Lower bounds from spin-reflection positivity for a C₁₂H₁₂ hydrocarbon with one hexagon in the Pariser–Parr–Pople model

The molecule is C₁₂H₁₂, with the SMILES C=CC(=C)C=C1C=CC(=C)C=C1. Its 12 carbons, numbered in that order, have one π orbital each, and the 12 bonds are 1–2–3–4, 5–6–7–8–9–10, 11–12, 3–5, 6–12 and 9–11. The Hamiltonian is H = −Σ tᵢⱼhᵢⱼ + U Σ nᵢ↑nᵢ↓ + Σ Vᵢⱼ(nᵢ − 1)(nⱼ − 1), where hᵢⱼ = Σσ (c†ᵢσ cⱼσ + h.c.) hops along a bond. The hopping tᵢⱼ is 2.2 eV on 2–3, 3–5, 6–7, 6–12, 8–9 and 9–11, and 2.6 eV on the other bonds, with U = 11.26 eV. The geometry is idealized as flat, with bonds of 1.4 Å, regular rings, radial bonds from the rings and 120° angles in the chains; 1–2–3–5, 2–3–5–6 and 3–5–6–12 are trans. The last sum has each pair of atoms once. At r Å apart, Vᵢⱼ is Ohno's form U/√(1 + (Ur/14.4)²) rounded to 0.01 eV, which at the shortest distances gives 7.59 eV at 1.40 Å, 5.25 eV at 2.425 Å and 4.68 eV at 2.80 Å.

E(M) is the lowest energy of this finite lattice model with 12 π electrons and Sᶻ = M, that is, with total spin at least M. We certify these energies and the spin gap.

Bounds are rounded outwards (lower ones down, upper ones up), unless marked ≈. Differences and percentages come from the printed numbers, and errors marked < are rounded up.

Atoms 1, 3, 6, 8, 10 and 11 form one sublattice, against six in the other, and we start from half the difference, M = 0. Exchange particles and holes for the down spins, with a sign on one sublattice. A state becomes a 924×924 matrix W, indexed by the occupations a of six up electrons and b of six down holes. H acts as L(W) = TW + WT + D∘W, where T is the spinless hopping, ∘ multiplies entries, and D(a, b) = ½Σᵢⱼ Vᵢⱼ(aᵢ − bᵢ)(aⱼ − bⱼ) with Vᵢᵢ = 11.26 eV. Moving one electron from atom 1 to 2 costs D = 11.26 − 7.59 = 3.67 eV. The matrix V has no eigenvalue below 1.74 eV, so the cross term −a·Vb is minus a Gram matrix.

Replacing a Hermitian W by |W| can't raise that term and changes no other, so some lowest state has W₀ ⪰ 0 (Lieb). If W ≻ 0 and L(W) ⪰ eW, then E(0) tr(W₀W) = tr(W₀L(W)) ≥ e tr(W₀W). This matrix form of Barta's bound needs only 924×924 factorizations for 853,776 amplitudes. The Hückel levels are ±5.2691, ±4.4443, ±3.3043, ±2.6000, ±1.9452 and ±0.7894 eV. W = 1 has L(W) = 2T, so the lowest six give e ≈ 2×(−18.3523) = −36.7046 eV. The best determinant found gives −24.53614 eV and a converged Lanczos vector −26.41218 eV. Errors below are measured from the latter, as shares of the correlation energy between the two, 1.87604 eV.

The matrix exp(−βT) is a projected spin-density-wave state, and multiplying its entries by exp(−gD), a Jastrow factor, keeps it positive (β and g are in 1/eV). With tr W² = 1 and δ = 10⁻⁷ added to the diagonal, the largest e and the Rayleigh quotient bracket E(0) (a dash is below −100):

β | g = 0 | g = 0.02 | g = 0.05 | g = 0.07 | g = 0.1
0.3 | [−35.5, −23.4] | [−28.9, −23.1] | [−28.4, −22.4] | [−28.7, −21.8] | [−29.2, −20.8]
0.5 | [–, −25.0] | [−74, −25.2] | [−29.8, −25.3] | [−27.30, −25.2] | [−28.1, −24.7]
0.7 | [–, −24.9] | [–, −25.53] | [−45, −25.99] | [−29.6, −26.07] | [−28.2, −25.88]
1.5 | [–, −24.3] | [–, −25.1] | [−76, −25.89] | [−59, −26.16] | [−44, −26.24]
3 | [–, −24.1] | [–, −24.9] | [–, −25.75] | [–, −26.04] | [–, −26.17]
10 | [–, −24.0] | [–, −24.9] | [–, −25.73] | [–, −26.03] | [–, −26.16]

The best lower bound here, at β = 0.5 and g = 0.07, errs by 47%, and the best upper bound, at β = 1.5 and g = 0.1, by 9.2%. The latter state's own lower bound is worse than that of W = 1. Lanczos vectors grown from W = 1 needn't be positive, so δ is tuned for their lower bounds.

steps | least eigenvalue of W | δ | E(0) ≥ | error | E(0) ≤ | error
4 | −0.04 | 0.1 | −31.49 | 271% | −20.233 | 329%
8 | −0.01 | 0.1 | −27.84 | 76% | −25.690 | 38%
12 | −0.008 | 0.1 | −29.75 | 178% | −26.367 | 2.4%
16 | −7×10⁻⁴ | 0.03 | −29.96 | 189% | −26.4082 | 0.21%
24 | −3×10⁻⁵ | 0.001 | −27.18 | 41% | −26.41217 | 0.00053%
32 | −10⁻⁶ | 10⁻⁵ | −26.424 | 0.63% | −26.41218 | <0.0006%

After 89 Lanczos steps, W's eigenvalues begin 0.898, 0.276, 0.160, 0.143 and 0.134, and 44 of the 924 are below 10⁻⁷. With δ = 10⁻⁹ it proves −26.41219 ≤ E(0) ≤ −26.41218 eV, in 12 s. Other sectors go the same way.

M | size of W | free electrons | E(M) ≥ | E(M) ≤ | E(M) − E(M − 1)
0 | 924 | −36.7046 | −26.4122 | −26.4121 | –
1 | 792 | −35.1258 | −25.1568 | −25.1567 | [1.2553, 1.2555]
2 | 495 | −31.2354 | −22.2005 | −22.2004 | [2.9562, 2.9564]
3 | 220 | −26.0354 | −18.3421 | −18.3420 | [3.8583, 3.8585]
4 | 66 | −19.4268 | −13.1451 | −13.1450 | [5.1969, 5.1971]
5 | 12 | −10.5382 | −6.9211 | −6.9210 | [6.2239, 6.2241]
6 | 1 | 0.0000 | 0.0000 | 0.0000 | [6.9210, 6.9211]

So the ground state is a singlet, and the lowest state of higher spin is 1.2553 to 1.2555 eV above it, against 1.5788 eV for free electrons.